Raising a lower bound with T1 and T2 operators, a few at a time: 4 electrons in 4 orbitals of dinitrogen tetroxide with its N4–O6 bond stretched to 1.35 Å

Dinitrogen tetroxide (N₂O₄, SMILES O=[N+]([O-])[N+](=O)[O-], with its heavy atoms numbered from the left), with its N4–O6 bond stretched from 1.18 to 1.35 Å. Bond lengths in Å: O1–N2, N2–O3 1.18; N2–N4 1.71. We keep 4 electrons in 4 localized RHF/6-31G orbitals, and freeze the other 42. Filled in the mean field: 1 = σ(N2–N4), 2 = π(O1–N2). Empty: 3 = π*(O1–N2–O3), 4 = σ*(N2–N4).

Let a_p and b_p remove an up and a down electron from orbital p, and E_pq = a_p†a_q + b_p†b_q. Then H = Σ h_pq E_pq + ½ Σ (pq|rs) (E_pq E_rs − δ_qr E_ps) is defined by these rounded integrals, with h_pq = h_qp and (pq|rs) = (qp|rs) = (rs|pq). Any others are set to zero. That can drop small repulsion integrals. With that and the rounding, this H is only a model of the active space. Energies are in millihartree.
h11 = −2269, h22 = −1998, h33 = −1604, h44 = −1573, h14 = −167, h23 = 51
(11|11) = 646, (11|22) = 354, (11|33) = 412, (11|44) = 565, (22|22) = 611, (22|33) = 500, (22|44) = 362, (33|33) = 552, (33|44) = 416, (44|44) = 537
(12|12) = 9, (13|13) = 19, (14|14) = 164, (23|23) = 150, (24|24) = 8, (34|34) = 16
(11|14) = 6, (11|23) = −80, (22|14) = 84, (22|23) = 97, (33|14) = 115, (33|23) = −40, (44|14) = 8, (44|23) = −64
(12|13) = −12, (12|24) = 7, (12|34) = −10, (13|24) = −9, (13|34) = 16, (14|23) = −39, (24|34) = −8

E₀ is the lowest energy of this finite-basis H for N↑ = 2 up and N↓ = 2 down electrons. Write u_p = a_p†a_p and d_p = b_p†b_p for the occupations. ⟨H⟩ is linear in the moments, the expectation values of normal-ordered products, which make up the reduced density matrices (RDMs). As H is real, we can take the state to be real, so that a product and its adjoint have the same moment. We also average every state over exchanging up and down, so that ⟨d1⟩ = ⟨u1⟩ and so on. Minimizing ⟨H⟩ over all values of the moments that meet a chosen set of necessary conditions is a semidefinite program, and gives a lower bound (the variational 2-RDM method, or bootstrap).

The N-representability conditions that we impose are:
- Sum rules: ⟨(N↑ − 2)X⟩ = ⟨(N↓ − 2)X⟩ = 0, where X is 1, a_p†a_q or b_p†b_q.
- The square O†O has ⟨O†O⟩ ≥ 0 for every real combination O of the operators in a chosen basis, so that their moment matrix ⟨A†B⟩ is positive semidefinite. It has a block for each way of changing N↑ and N↓, up to exchanging them: a†a (with b†b and 1), a†b, aa, ba, a†a†, a†b†, a and a†. Complete blocks give the P (pair), Q (hole pair) and G (particle–hole) conditions.

For a cubic operator O, the three-body terms cancel in the anticommutator {O†, O} = O†O + OO†, which we take as its square. So ⟨{O†, O}⟩ ≥ 0 is one more condition on the same moments (Erdahl). Cubic operators in the basis get blocks of their own, with entries ⟨{A†, B}⟩. The blocks are a†aa (with b†ba) and b†aa, which if complete give the T2 condition, and aaa and baa, which give T1.

This H is small enough to diagonalize, so we do that first. To make a trial state, we take the main kets of the exact lowest state, and optimize and round their amplitudes. This trial state, which we don't normalize, gives an upper bound. In its kets, pq creates the singlet pair a_p†b_q† + a_q†b_p†, and pp creates a_p†b_p†.
ψ = 500|11 22⟩ − 83|11 33⟩ − 61|22 44⟩ − 21|11 23⟩ + 14|14 23⟩ + 11|33 44⟩ + 8|13 24⟩ − 5|22 33⟩ + 3|14 33⟩ + 3|23 44⟩ − 2|14 22⟩
Its energy is U ≈ −5926.964, and its correlation energy, counted from its first ket, is 48. The orbitals hold 1.97, 1.94, 0.06 and 0.03 electrons. By the gap we mean U minus the lower bound, and by a gain or loss a rise or fall of the lower bound. We also use E₀ to judge our progress and decide when to stop.

We start with every linear and quadratic operator in the basis. The bound is then −5928.511.

At each step we look for single operators or small groups that would rule out the current minimizer, and shortlist them, mainly by cheap estimates that use ψ. We try each candidate by solving again, and keep the one that raises the bound most per operator. Those that we show or work through are picked afterwards: the winner, and a sample that favours large gains and violations. Choices are made before rounding, and ties or very near ties are broken arbitrarily. Gains, losses and computed bounds follow from the rounded gaps, so a very small gain or loss shows as zero. Moments, matrix entries, weights and other diagnostics are each rounded from unrounded values, so they can disagree in the last digits, or show as zero when small. Numbers are computed in floating point unless they are called proved. Proved bounds are rounded outwards, and the windows between them come from the printed numbers, as do percentages. By the minimizer we mean the optimal moments, taken near their analytic centre if they aren't unique.

The dual solution is a certificate: it writes ⟨H⟩ as the bound plus nonnegative terms, such as weighted squares. A term's slack is its value in ψ, so the slacks add up to the gap and show where the bound, or ψ, falls short. In a tight certificate, an operator's square can therefore have a large weight only if the operator nearly annihilates ψ. A certificate's split into squares isn't unique, so squares that we quote in different places can come from different splits. If a square averages to −v at the minimizer, forcing it up to zero should raise the bound by about kv²/2, where k is its stiffness. A new operator often gains more than that, since it allows other squares too. One extra solve gives the stiffness of every square: 1/k = gᵀ(∇²Φ)⁻¹g, where g is the gradient of that average with respect to the independent moments, and Φ = −μ Σ log det is the interior-point solver's barrier, summed over the blocks and scalar inequalities, at the central path's point with μ = gap/200.

Step 1. The gap is 1.547. We try 22 candidates, and show 10.
Slack in each block or other part of the certificate, leaving out any that rounds to zero: a†a 1.07, a†b 0.19, aa 0.01, ba 0.16, a†a† 0.01, a†b† 0.11.
(a) The minimizer has ⟨a1†b3†b4a2⟩ = 0.0067 (0.0044 in ψ; coefficient −40 in ⟨H⟩, counting every term with this moment) and ⟨a1†b1†b2a2⟩ = 0.0045 (0.0016 in ψ; coefficient 18 in ⟨H⟩). For A = b2†a3a2, B = b2†a4a1 and C = b1†a4a2,
⟨{A†, A}⟩ = ⟨u2⟩ + ⟨u2u3⟩ − ⟨u2d2⟩ − ⟨u2d3⟩ = 0
⟨{A†, B}⟩ = ⟨a1†a4†a3a2⟩ = 0, ⟨{B†, B}⟩ = ⟨u2⟩ + ⟨u1u4⟩ − ⟨u1d2⟩ − ⟨u2d4⟩ = 0
⟨{A†, C}⟩ = −⟨a1†b3†b4a2⟩ = −0.0067, ⟨{B†, C}⟩ = −⟨a1†b1†b2a2⟩ = −0.005, ⟨{C†, C}⟩ = ⟨u1⟩ − ⟨u1d2⟩ − ⟨u1d4⟩ + ⟨u2u4⟩ = 0.041
So O = A + 0.7B + 0.2C has ⟨{O†, O}⟩ = −0.0024, against 0.00024 in ψ.
Adding b1†a4a2, b2†a4a1 and b2†a3a2 would give the enlarged matrix the lowest eigenvalue −0.0016, whose eigenvector's square has stiffness 880000, which suggests a gain of 1.1. They gain 0.916, though none of them helps alone.
(b) The minimizer has ⟨a1†b3†b4a2⟩ = 0.0067 (0.0044 in ψ; coefficient −40 in ⟨H⟩). For A = a1†a3a2 and B = b4†b3a3,
⟨{A†, A}⟩ = ⟨u1⟩ − ⟨u1u2⟩ − ⟨u1u3⟩ + ⟨u2u3⟩ = 0
⟨{A†, B}⟩ = −⟨a1†b3†b4a2⟩ = −0.0067, ⟨{B†, B}⟩ = ⟨u4⟩ − ⟨u3u4⟩ + ⟨u3d3⟩ − ⟨u3d4⟩ = 0.039
So O = A + 0.2B has ⟨{O†, O}⟩ = −0.0011, against 0.00045 in ψ.
Adding a1†a3a2 and b4†b3a3 would give eigenvalue −0.0011 and stiffness 500000, so we expect 0.30. They gain 0.408, though neither helps alone.
(c) The minimizer has ⟨u1d3⟩ = 0.0272 (0.0284 in ψ) and ⟨a1†b3†b4a2⟩ = 0.0067 (0.0044 in ψ; coefficient −40 in ⟨H⟩). For A = b1a3a2, B = b1a4a1 and C = b2a4a2,
⟨{A†, A}⟩ = 1 − ⟨u1⟩ − ⟨u2⟩ − ⟨u3⟩ + ⟨u1d2⟩ + ⟨u1d3⟩ + ⟨u2u3⟩ = 0
⟨{A†, B}⟩ = ⟨a1†a4†a3a2⟩ = 0, ⟨{B†, B}⟩ = 1 − 2⟨u1⟩ − ⟨u4⟩ + ⟨u1u4⟩ + ⟨u1d1⟩ + ⟨u1d4⟩ = 0
⟨{A†, C}⟩ = ⟨a1†b3†b4a2⟩ = 0.0067, ⟨{B†, C}⟩ = ⟨a1†b1†b2a2⟩ = 0.005, ⟨{C†, C}⟩ = 1 − 2⟨u2⟩ − ⟨u4⟩ + ⟨u2u4⟩ + ⟨u2d2⟩ + ⟨u2d4⟩ = 0.039
So O = A + 0.7B − 0.2C has ⟨{O†, O}⟩ = −0.0025, against 0.00017 in ψ.
Adding b1a4a1, b1a3a2 and b2a4a2 would give eigenvalue −0.0016 and stiffness 1000000, so we expect 1.3. They gain 0.844, though none of them helps alone.
Gains from other candidates: a1†a3a2, b2†b1a3 and b4†b3a3 → 0.829; a2†a4a1, b2†b1a4 and b3†b4a4 → 0.586; b1†a3a1, b1†a4a2 and b2†a3a2 → 0.476; b1†a4a1, b1†a3a2 and b2†a3a1 → 0.844; b3†a3a2 and b4†a3a1 → 0.437; b1a3a1, b2a4a1 and b2a3a2 → 0.916; b3a4a1 and b4a4a2 → 0.437.
We keep b1†a4a2, b2†a4a1 and b2†a3a2. The new certificate has b1†a4a2 in the square of b2†a3a2 + 0.64 b2†a4a1 + 0.15 b1†a4a2, with weight 497.

Step 2. The gap is 0.631. We try 22 candidates, and show 9.
Terms with most slack, taking at most one from each block: the square of a2†a3 + b2†b3 + 0.62 u2 − 1.08 + … with weight 205 has 0.18; the square of a1†b1 − 0.8 a3†b3 + 0.64 a4†b4 + 0.51 a1†b4 + … with weight 29 has 0.06.
(a) The minimizer has ⟨a2†b2†b4a4⟩ = 0.011 (0.000 in ψ; coefficient 16 in ⟨H⟩). For A = b2†a4a1, B = b1†a4a2 and C = b4†a2a1,
⟨{A†, A}⟩ = ⟨u2⟩ + ⟨u1u4⟩ − ⟨u1d2⟩ − ⟨u2d4⟩ = 0.00013
⟨{A†, B}⟩ = −⟨a1†b1†b2a2⟩ = −0.0023, ⟨{B†, B}⟩ = ⟨u1⟩ − ⟨u1d2⟩ − ⟨u1d4⟩ + ⟨u2u4⟩ = 0.041
⟨{A†, C}⟩ = −⟨a2†b2†b4a4⟩ = −0.0108, ⟨{B†, C}⟩ = ⟨a1†b1†b4a4⟩ = −0.120, ⟨{C†, C}⟩ = ⟨u4⟩ + ⟨u1u2⟩ − ⟨u1d4⟩ − ⟨u2d4⟩ = 0.96
So O = A + 0.1B + 0.03C has ⟨{O†, O}⟩ = −0.00042, against 0.00035 in ψ.
Adding b4†a2a1 would give eigenvalue −0.00053 and stiffness 160000, so we expect 0.022. It gains 0.070.
(b) The minimizer has ⟨a1†b1†b3a3⟩ = −0.023 (−0.010 in ψ; coefficient 38 in ⟨H⟩) and ⟨u4⟩ = 0.01621 (0.01590 in ψ). For A = b1a4a1 and B = b3a4a3,
⟨{A†, A}⟩ = 1 − 2⟨u1⟩ − ⟨u4⟩ + ⟨u1u4⟩ + ⟨u1d1⟩ + ⟨u1d4⟩ = 0.00005
⟨{A†, B}⟩ = ⟨a1†b1†b3a3⟩ = −0.023, ⟨{B†, B}⟩ = 1 − 2⟨u3⟩ − ⟨u4⟩ + ⟨u3u4⟩ + ⟨u3d3⟩ + ⟨u3d4⟩ = 0.96
So O = A + 0.02B has ⟨{O†, O}⟩ = −0.00049, against 0.00010 in ψ.
Adding b1a4a1 and b3a4a3 would give eigenvalue −0.00049 and stiffness 260000, so we expect 0.031. They gain 0.022, though neither helps alone.
Gains from other candidates: b1†a2a1 → 0.020; b1†a2a1, b1†a3a1 and b3†a4a1 → 0.136; b3†a4a1 → 0.037; b3†a3a2 → 0.022; b4†a4a3 → 0.019; b1a2a1 and b3a3a2 → 0.026; b4a2a1 → 0.000.
We keep b4†a2a1, which takes two electrons from σ(N2–N4) and π(O1–N2) and puts one into σ*(N2–N4). To see why b2†a3a2 and b4†a2a1 go together, note that b2†a3a2|13 24⟩ = b4†a2a1|11 22⟩. These kets have amplitudes 8 and 500 in ψ, so they cancel in b2†a3a2 − 0.016 b4†a2a1. Its square averages to 0.00023 in ψ, against 0.00049 for b2†a3a2 alone. The new certificate has b4†a2a1 in the square of b2†a3a2 − 0.72 b2†a4a1 + 0.04 b1†a4a2 − 0.009 b4†a2a1, with weight 475, and its cross terms with b4†a2a1 supply −8.5 of the coefficient −36 of ⟨a1†b2†b4a3⟩ in ⟨H⟩.

Step 3. The gap is 0.561. We try 22 candidates, and show 12.
Slack by part: a†a 0.36, a†b 0.07, ba 0.06, a†b† 0.02, b†aa 0.05.
(a) The minimizer has ⟨u2d4⟩ = 0.0139 (0.0146 in ψ) and ⟨u4⟩ = 0.01614 (0.01590 in ψ). For A = b4a2a1,
⟨{A†, A}⟩ = 1 − ⟨u1⟩ − ⟨u2⟩ − ⟨u4⟩ + ⟨u1u2⟩ + ⟨u1d4⟩ + ⟨u2d4⟩ = −0.00017
So O = A has ⟨{O†, O}⟩ = −0.00017, against 0.00032 in ψ.
Adding b4a2a1 would give eigenvalue −0.00017 and stiffness 27000, so we expect less than 0.001. It gains 0.002.
(b) The minimizer has ⟨a1†b3†b1a3⟩ = −0.0012 (−0.0004 in ψ; coefficient 38 in ⟨H⟩) and ⟨a1†b2†b1a3⟩ = 0.0008 (0.0002 in ψ; coefficient −48 in ⟨H⟩). For A = b1a4a3, B = b3a4a1 and C = b2a4a1,
⟨{A†, A}⟩ = 1 − ⟨u1⟩ − ⟨u3⟩ − ⟨u4⟩ + ⟨u1d3⟩ + ⟨u1d4⟩ + ⟨u3u4⟩ = 0.0001
⟨{A†, B}⟩ = ⟨a1†b3†b1a3⟩ = −0.0012, ⟨{B†, B}⟩ = 1 − ⟨u1⟩ − ⟨u3⟩ − ⟨u4⟩ + ⟨u1u4⟩ + ⟨u1d3⟩ + ⟨u3d4⟩ = 0.0007
⟨{A†, C}⟩ = ⟨a1†b2†b1a3⟩ = 0.0008, ⟨{B†, C}⟩ = −⟨a2†a3⟩ + ⟨d1a2†a3⟩ + ⟨d4a2†a3⟩ = 0.0001, ⟨{C†, C}⟩ = 1 − ⟨u1⟩ − ⟨u2⟩ − ⟨u4⟩ + ⟨u1u4⟩ + ⟨u1d2⟩ + ⟨u2d4⟩ = 0.001
So O = A + 0.7B − 0.5C has ⟨{O†, O}⟩ = −0.0019, against 0.00002 in ψ.
Adding b2a4a1, b3a4a1 and b1a4a3 would give eigenvalue −0.0011 and stiffness 49000, so we expect 0.030. They gain 0.029, though none of them helps alone.
(c) The minimizer has ⟨a1†b3†b1a3⟩ = −0.0012 (−0.0004 in ψ; coefficient 38 in ⟨H⟩) and ⟨d1a2†a3⟩ = −0.0327 (−0.0333 in ψ; coefficient −320 in ⟨H⟩). For A = b1†a2a1, B = b3†a3a2 and C = b1†a3a1,
⟨{A†, A}⟩ = ⟨u1⟩ + ⟨u1u2⟩ − ⟨u1d1⟩ − ⟨u1d2⟩ = 0.0001
⟨{A†, B}⟩ = ⟨a1†b3†b1a3⟩ = −0.0012, ⟨{B†, B}⟩ = ⟨u3⟩ + ⟨u2u3⟩ − ⟨u2d3⟩ − ⟨u3d3⟩ = 0.0007
⟨{A†, C}⟩ = ⟨u1a2†a3⟩ − ⟨d1a2†a3⟩ = −0.0007, ⟨{B†, C}⟩ = −⟨a1†b2†b1a3⟩ = −0.0008, ⟨{C†, C}⟩ = ⟨u1⟩ + ⟨u1u3⟩ − ⟨u1d1⟩ − ⟨u1d3⟩ = 0.002
So O = A + 0.8B + 0.5C has ⟨{O†, O}⟩ = −0.0022, against 0.00016 in ψ.
Adding b1†a2a1, b1†a3a1 and b3†a3a2 would give eigenvalue −0.0018 and stiffness 56000, so we expect 0.091. They gain 0.134, and separately they gain 0.023, 0.019 and 0.020.
Gains from other candidates: a3†a4a1, b2†b1a4 and b3†b1a4 → 0.026; b1†a2a1 → 0.023; b1†a3a1 and b3†a3a2 → 0.075; b1†a3a2 → 0.001; b3†a4a1 → 0.028; b3†a3a2 → 0.020; b4†a3a1, b4†a4a2 and b4†a4a3 → 0.100; b4†a4a3 → 0.015; b3a4a1 and b1a4a3 → 0.016.
We keep b1†a2a1, b1†a3a1 and b3†a3a2.

Step 4. The gap is 0.427. We try 22 candidates.
Terms with most slack: the square of a2†a3 + b2†b3 + 0.32 u2 − 0.46 + … with weight 218 has 0.16; the square of b2†a4a1 − 0.16 b1†a3a1 − 0.14 b3†a3a2 − 0.1 b1†a2a1 + … with weight 787 has 0.034.
As a check, we then solve for each operator not yet in block b†aa, with these gains: b1†a4a1 → 0.000; b1†a3a2 → 0.005; b1†a4a3 → 0.021; b2†a2a1 → 0.000; b2†a3a1 → 0.000; b2†a4a2 → 0.000; b2†a4a3 → 0.000; b3†a2a1 → 0.000; b3†a3a1 → 0.000; b3†a4a1 → 0.060; b3†a4a2 → 0.000; b3†a4a3 → 0.000; b4†a3a1 → 0.085; b4†a4a1 → 0.000; b4†a3a2 → 0.000; b4†a4a2 → 0.087; b4†a4a3 → 0.090.
And for each not yet in block baa: b1a2a1 → 0.000; b2a2a1 → 0.000; b3a2a1 → 0.000; b4a2a1 → 0.000; b1a3a1 → 0.000; b2a3a1 → 0.000; b3a3a1 → 0.000; b4a3a1 → 0.000; b1a4a1 → 0.005; b2a4a1 → 0.000; b3a4a1 → 0.000; b4a4a1 → 0.000; b1a3a2 → 0.000; b2a3a2 → 0.000; b3a3a2 → 0.012; b4a3a2 → 0.000; b1a4a2 → 0.000; b2a4a2 → 0.000; b3a4a2 → 0.000; b4a4a2 → 0.000; b1a4a3 → 0.000; b2a4a3 → 0.000; b3a4a3 → 0.000; b4a4a3 → 0.000.
The best of these is also the best of our candidates. We keep b4†a4a3, which takes two electrons from π*(O1–N2–O3) and σ*(N2–N4) and puts one into σ*(N2–N4).

Step 5. The gap is 0.337. We try 22 candidates, and show 9.
(a) The minimizer has ⟨a1†a3†a4a2⟩ = 0.0081 (0.0075 in ψ; coefficient 116 in ⟨H⟩) and ⟨d1a1†a4⟩ = −0.0072 (−0.0064 in ψ; coefficient 24 in ⟨H⟩). For A = b1†a3a1, B = b1†a4a2 and C = b4†a3a1,
⟨{A†, A}⟩ = ⟨u1⟩ + ⟨u1u3⟩ − ⟨u1d1⟩ − ⟨u1d3⟩ = 0.00174
⟨{A†, B}⟩ = ⟨a1†a3†a4a2⟩ = 0.00814, ⟨{B†, B}⟩ = ⟨u1⟩ − ⟨u1d2⟩ − ⟨u1d4⟩ + ⟨u2u4⟩ = 0.0420
⟨{A†, C}⟩ = ⟨a1†a4⟩ − ⟨d1a1†a4⟩ − ⟨d3a1†a4⟩ = 0.00329, ⟨{B†, C}⟩ = 0, ⟨{C†, C}⟩ = ⟨u4⟩ + ⟨u1u3⟩ − ⟨u1d4⟩ − ⟨u3d4⟩ = 0.042
So O = A − 0.2B − 0.08C has ⟨{O†, O}⟩ = −0.000094, against 0.000073 in ψ.
Adding b4†a3a1 would give eigenvalue −0.00018 and stiffness 1500000, so we expect 0.024. It gains 0.046.
(b) The minimizer has ⟨a1†b2†b4a2⟩ = 0.00046 (0.00073 in ψ; coefficient 28 in ⟨H⟩) and ⟨d2a2†a3⟩ = −0.0415 (−0.0409 in ψ; coefficient 388 in ⟨H⟩). For A = b1a3a2, B = b2a4a3 and C = b2a4a2,
⟨{A†, A}⟩ = 1 − ⟨u1⟩ − ⟨u2⟩ − ⟨u3⟩ + ⟨u1d2⟩ + ⟨u1d3⟩ + ⟨u2u3⟩ = 0.00051
⟨{A†, B}⟩ = −⟨a1†b2†b4a2⟩ = −0.00046, ⟨{B†, B}⟩ = 1 − ⟨u2⟩ − ⟨u3⟩ − ⟨u4⟩ + ⟨u2d3⟩ + ⟨u2d4⟩ + ⟨u3u4⟩ = 0.00194
⟨{A†, C}⟩ = ⟨a1†b3†b4a2⟩ = 0.00406, ⟨{B†, C}⟩ = −⟨a2†a3⟩ + ⟨d2a2†a3⟩ + ⟨u4a2†a3⟩ = −0.00827, ⟨{C†, C}⟩ = 1 − 2⟨u2⟩ − ⟨u4⟩ + ⟨u2u4⟩ + ⟨u2d2⟩ + ⟨u2d4⟩ = 0.0405
So O = A − 0.8B − 0.3C has ⟨{O†, O}⟩ = −0.00027, against 0.00036 in ψ.
Adding b1a3a2, b2a4a2 and b2a4a3 would give eigenvalue −0.00019 and stiffness 850000, so we expect 0.015. They gain 0.014, though none of them helps alone.
(c) The minimizer has ⟨a1†b1†b3a3⟩ = −0.0110 (−0.0095 in ψ; coefficient 38 in ⟨H⟩). For A = b1†a3a2 and B = b3†a2a1,
⟨{A†, A}⟩ = ⟨u1⟩ − ⟨u1d2⟩ − ⟨u1d3⟩ + ⟨u2u3⟩ = 0.00005
⟨{A†, B}⟩ = ⟨a1†b1†b3a3⟩ = −0.0110, ⟨{B†, B}⟩ = ⟨u3⟩ + ⟨u1u2⟩ − ⟨u1d3⟩ − ⟨u2d3⟩ = 0.95
So O = A + 0.01B has ⟨{O†, O}⟩ = −0.000075, against 0.0000001 in ψ.
Adding b1†a3a2 and b3†a2a1 would give eigenvalue −0.000073 and stiffness 2200000, so we expect 0.006. They gain 0.008, though neither helps alone.
Gains from other candidates: b1†a3a2 and b2†a3a1 → 0.009; b1†a4a3 → 0.013; b4†a4a2 → 0.038; b1a2a1, b4a2a1 and b3a3a2 → 0.013; b4a2a1, b3a3a2 and b4a4a2 → 0.014; b1a4a1 and b3a4a3 → 0.008.
We keep b4†a3a1, which takes two electrons from σ(N2–N4) and π*(O1–N2–O3) and puts one into σ*(N2–N4).

Step 6. The gap is 0.291. We try 20 candidates, and show 6.
Slack by part: a†a 0.182, a†b 0.006, ba 0.039, a†b† 0.027, b†aa 0.037.
Terms with most slack: the square of a2†a3 + b2†b3 − 0.28 a1†a4 + 0.37 + … with weight 232 has 0.14; the square of b2†a4a1 − 0.59 b1†a3a1 − 0.41 b4†a4a3 + 0.19 b1†a4a2 + … with weight 421 has 0.029.
add | lowest eigenvector of the enlarged matrix | eigenvalue −v | eigenvector's square in ψ | k | kv²/2 | gain
b1†a4a3 | 0.8 b1†a3a1 + 0.5 b4†a4a3 − 0.2 b3†a3a2 + 0.011 b1†a4a3 + … | −0.000068 | 0.000022 | 6400000 | 0.015 | 0.024
b2†a2a1, b2†a3a1, b2†a4a2 | 0.9 b2†a2a1 + 0.4 b2†a4a2 − 0.3 b2†a3a1 | −0.00010 | 0.00033 | 300000 | 0.002 | 0.002
b3†a4a1 | 0.7 b3†a4a1 − 0.5 b4†a4a3 − 0.5 b1†a3a1 + 0.1 b1†a4a2 + … | −0.00013 | 0.000083 | 360000 | 0.003 | 0.006
b4†a4a2 | 0.8 b4†a4a2 + 0.4 b2†a3a2 − 0.3 b1†a3a1 + 0.2 b1†a2a1 + … | −0.000076 | 0.000016 | 1200000 | 0.003 | 0.021
b2a2a1, b2a3a1, b2a4a2 | b2a3a1 − 0.2 b2a4a2 + 0.04 b2a2a1 | −0.000049 | 0.000072 | 2500000 | 0.003 | 0.004
b1a4a1, b2a4a2 | b1a4a1 − 0.05 b2a4a2 | −0.000023 | 0.000043 | 5300000 | 0.001 | 0.002
We keep b1†a4a3, which takes two electrons from π*(O1–N2–O3) and σ*(N2–N4) and puts one into σ(N2–N4).

Step 7. The gap is 0.267. We try 21 candidates, and show 7.
add | eigenvector | −v | in ψ | k | kv²/2 | gain
b1†b2a2, b1†b3a2, b4†b3a2 | 0.9 b1†b3a2 − 0.5 b4†b3a2 + 0.3 b1†b2a2 | −0.000086 | 0.00043 | 350000 | 0.001 | 0.001
b3†a4a1 | 0.7 b3†a4a1 − 0.5 b1†a3a1 − 0.5 b4†a4a3 + 0.1 b1†a4a2 + … | −0.00013 | 0.000024 | 300000 | 0.003 | 0.007
b4†a4a2 | 0.8 b4†a4a2 + 0.5 b4†a4a3 + 0.3 b3†a3a2 + 0.2 b2†a3a2 + … | −0.000033 | 0.0000071 | 580000 | <0.001 | 0.010
b2a3a1, b2a4a2, b2a4a3 | 0.9 b2a4a3 − 0.5 b2a3a1 + 0.3 b2a4a2 | −0.00021 | 0.00033 | 370000 | 0.008 | 0.007
b1a4a1, b4a4a1 | 0.7 b1a4a1 − 0.7 b4a4a1 | −0.000028 | 0.00010 | 4200000 | 0.002 | 0.001
b1a4a1, b2a4a2 | b1a4a1 − 0.05 b2a4a2 | −0.0000051 | 0.000043 | 5300000 | <0.001 | 0.000
b1a3a2, b2a4a2, b2a4a3 | 0.8 b1a3a2 − 0.5 b2a4a3 − 0.2 b2a4a2 | −0.00016 | 0.00011 | 650000 | 0.008 | 0.008
We keep b4†a4a2, which takes two electrons from π(O1–N2) and σ*(N2–N4) and puts one into σ*(N2–N4). The new certificate has b4†a4a2 in the square of b4†a4a2 + 0.77 b2†a3a2 + 0.67 b4†a4a3 − 0.023 b3†a3a2 + …, with weight 245, and its cross terms with b4†a4a2 supply 11 of the coefficient 32 of ⟨a3†b4†b3a4⟩ in ⟨H⟩.

Step 8. The gap is 0.257. We try 15 candidates, and show 5.
Gains from some candidates: a4†a3a2, b1†b2a2, b1†b3a2, b1†b2a3 and b4†b3a2 → 0.004; b1†a4a1, b2†a2a1, b2†a3a1, b2†a4a2 and b3†a2a1 → 0.041; b3†a4a1 → 0.004; b2a3a1, b1a3a2, b2a4a2 and b2a4a3 → 0.020; b2a3a1, b2a4a2 and b2a4a3 → 0.009.
A larger group can help where its members can't. So when progress is slow, we may also add many of a block's operators at once, and repeatedly drop those that the certificate needs least. Of the groups along the way that are small enough for one step (never over 14) and keep over 15% of the gain that the pruning starts with, we take the one that gains most per operator. Blocks that are hardly violated or lack fewer than four operators are left out. A dash means that the operators added gain too little to be worth pruning, or that pruning left no such group. In block a†aa the pruning starts from only 64 of the missing operators.
block | lowest eigenvalue if complete | missing operators | gain from all | group left by pruning | its gain | per operator
a†aa | −0.00082 | 88 | 0.214 | u1a4, a3†a2a1, b1†b2a2, b1†b3a2, b1†b3a3, d2a4, b3†b2a1, b3†b1a2, d3a4, b4†b1a1, b4†b2a3 | 0.049 | 0.0045
b†aa | −0.00066 | 13 | 0.132 | b2†a2a1, b2†a3a1, b2†a4a3, b3†a2a1, b3†a4a3 | 0.073 | 0.015
baa | −0.00066 | 24 | 0.132 | b2a2a1, b3a2a1, b2a3a1, b1a4a1, b4a4a1, b2a4a2, b2a4a3, b3a4a3 | 0.124 | 0.016
We keep b2a2a1, b3a2a1, b2a3a1, b1a4a1, b4a4a1, b2a4a2, b2a4a3 and b3a4a3.

Step 9. The gap is 0.133. We try 7 candidates, and show 5.
Terms with most slack: the square of a1†a4 + b1†b4 − 0.57 a2†a3 − 0.57 b2†b3 + … with weight 152 has 0.044; the square of a1†b2† + a2†b1† − 0.07 a1†b3† − 0.07 a3†b1† + … with weight 40 has 0.034; the square of b3a2a1 − 0.88 b2a4a3 + 0.86 b1a4a1 + 0.48 b2a3a1 + … with weight 198 has 0.010.
add | eigenvector | −v | in ψ | k | kv²/2 | gain
b3a3a1 | 0.6 b3a2a1 + 0.6 b2a3a1 + 0.3 b2a4a3 − 0.1 b3a3a1 + … | −0.000032 | 0.000017 | 1400000 | 0.001 | 0.002
b3†a4a1 | 0.7 b3†a4a1 + 0.4 b1†a3a1 + 0.4 b4†a4a3 − 0.4 b4†a4a2 + … | −0.0000091 | 0.0000065 | 1000000 | <0.001 | 0.002
b1a3a2 | 0.6 b1a3a2 − 0.5 b3a2a1 + 0.4 b2a4a3 − 0.3 b2a3a1 + … | −0.0000050 | 0.000010 | 2800000 | <0.001 | 0.002
b4a3a2 | 0.7 b4a3a2 − 0.5 b3a2a1 − 0.5 b2a3a1 + 0.2 b2a4a2 + … | −0.000017 | 0.0000083 | 550000 | <0.001 | 0.001
b3a4a2 | 0.7 b3a2a1 + 0.4 b2a3a1 − 0.4 b3a4a2 + 0.3 b4a4a1 + … | −0.000033 | 0.000017 | 1400000 | 0.001 | 0.002
We keep b3a3a1, which takes three electrons from σ(N2–N4) and π*(O1–N2–O3).

In tables, O combines the new operators, and perhaps some already in the basis, so that its square has a negative average at the minimizer.

Steps 10 and 11, showing only what we keep:
step | gap | add | O | ⟨{O†, O}⟩ | in ψ | gain
10 | 0.131 | b1a3a2 | (no short one found with round coefficients and a sizeable violation) | – | – | 0.002
11 | 0.129 | b3†a4a1 | (no short one found with round coefficients and a sizeable violation) | – | – | 0.002

At step 9 we also tried adding many operators at once and pruning them, but got no better small group. With 22 operators added, the bound is −5927.091 and the gap is 0.127. We stop here, after trying two more steps and undoing them, because they gain little per operator. The first one's best candidate, b4a3a2, would gain only 0.001. Adding many operators at once and pruning them gives no better small group.

To judge what completing one block would gain, we can add up kv²/2 over the negative eigenvectors that it would have at the last minimizer:
block | lowest eigenvalue | Σ kv²/2 | gain
a†aa | −0.00035 | 0.064 | 0.084
b†aa | −0.0000066 | 0.001 | 0.002
aaa | 0 | 0 | 0.000
baa | −0.0000066 | 0.001 | 0.002
Completing every cubic block would leave a gap of 0.043.

The sum-of-squares certificate for the conditions that we chose, rounded to rational numbers and verified in exact arithmetic, proves E₀ ≥ −5927.092. These are some of its main squares:
weight | operator | slack
612 | a1†b1† + 0.12 a4†b4† − 0.03 a2†b2† + … | 0.010
498 | a2†b2† + 0.16 a3†b3† + 0.11 a2†b3† + 0.11 a3†b2† + … | 0.012
460 | b2a4a3 − 0.33 b4a4a1 − 0.11 b1a4a1 + 0.08 b2a4a2 + … | 0.005
395 | b1†a3a1 + 0.45 b2†a4a1 − 0.4 b2†a3a2 + 0.26 b3†a3a2 + … | 0.002
315 | b1a3a2 − 0.68 b3a2a1 − 0.45 b2a3a1 − 0.13 b1a4a1 + … | 0.004
304 | b4†a4a2 − 0.53 b3†a4a1 − 0.18 b4†a3a1 − 0.12 b2†a3a2 + … | 0.002
Note that a2†b2†|11 33⟩ = a3†b3†|11 22⟩. These kets have amplitudes −83 and 500 in ψ, so they cancel in a2†b2† + 0.17 a3†b3†. Its square averages to 0.00007 in ψ, against 0.027 for a2†b2† alone.
Since b1a3a2 takes an electron from the nearly empty π*(O1–N2–O3), and its adjoint puts an electron into the nearly full σ(N2–N4), both nearly annihilate ψ, and its square averages to only 0.0005 there.
Since b3†a4a1 takes an electron from the nearly empty σ*(N2–N4), and its adjoint puts an electron into the nearly full σ(N2–N4), both nearly annihilate ψ, and its square averages to only 0.0001 there.

With the trial state, we have proved −5927.092 ≤ E₀ ≤ −5926.964, a window of 0.128, or 0.27% of ψ's correlation energy. Our earlier diagonalization gave E₀ ≈ −5926.992, so the lower bound is off by 0.100 and the upper by 0.028.